Ground state of 6 logarithmic charges on the interval (0, 1) beside 2 fixed charges

6 classical unit charges move on the interval (0, 1), with the pair energy −ln|x − x′|. Each also has the energy U(x) = −(1/2) ln|x| − 3 ln|x − 1|, from a charge 1/2 fixed at 0 and a charge 3 fixed at 1. Find the lowest energy E₀, and how close small clusters come to it from below.

Bounds are rounded outwards (lower ones down, upper ones up). Gaps come from the printed bounds.

With the order fixed, every term is convex, so the energy lies above its tangent plane and a stationary point is that sector's minimum. Following Stieltjes, let y = Π(x − x_i). The force on x_i from the other mobile charges is y″/(2y′), and must equal U′ = −(1/2)/x − 3/(x − 1). So (x² − x)y″ + (7x − 1)y′ vanishes at all 6 zeros of y, and is a multiple of y. The leading power fixes the factor as 72.

The operator acts as x ↦ 7x − 1, x² ↦ 16x² − 4x, x³ ↦ 27x³ − 9x², x⁴ ↦ 40x⁴ − 16x³, x⁵ ↦ 55x⁵ − 25x⁴, x⁶ ↦ 72x⁶ − 36x⁵. Matching powers from the top, each coefficient is the one before times −36/17, −25/32, −16/45, −9/56, −4/65, −1/72, so y is proportional to the shifted Jacobi polynomial 12376x⁶ − 26208x⁵ + 20475x⁴ − 7280x³ + 1170x² − 72x + 1, with zeros at 0.019, 0.099, 0.232, 0.402, 0.59, 0.776.

The energy needs only symmetric functions. The discriminant Π(x_i − x_j)² is 2⁻¹⁵·3⁹·5⁵·7⁻⁶·11⁵·13⁻⁶·17⁻¹⁰, while |y(0)| = 2⁻³·7⁻¹·13⁻¹·17⁻¹ and |y(1)| = 2⁻²·3·11·13⁻¹·17⁻¹. So
E₀ = 15 ln 2 − 7.5 ln 3 − 2.5 ln 5 + 3.5 ln 7 − 5.5 ln 11 + 6.5 ln 13 + 8.5 ln 17,
which lies between 32.510766 and 32.510767.

Cluster bounds, for comparison. Averaging over all subsets of m charges, E is 30/(m(m − 1)) times the mean energy of a subset in the weaker field tU, with t = (m − 1)/5. The same equation gives a subset's minimum. The last column is the gap per pair, relative to the unit coupling.
m | t | polynomial | best positions | minimum | factor | lower bound | gap
2 | 1/5 | 34x² − 24x + 1 | 0.044, 0.661 | 1.51269 | 15 | 22.690 | 65%
3 | 2/5 | 986x³ − 1044x² + 252x − 7 | 0.032, 0.311, 0.715 | 5.54559 | 5 | 27.727 | 32%
4 | 3/5 | 16031x⁴ − 22632x³ + 9594x² − 1248x + 26 | 0.026, 0.188, 0.454, 0.744 | 12.03521 | 5/2 | 30.088 | 16%
5 | 4/5 | 1097418x⁵ − 1936620x⁴ + 1168120x³ − 281960x² + 23940x − 399 | 0.022, 0.13, 0.313, 0.537, 0.763 | 21.01594 | 3/2 | 31.523 | 6.6%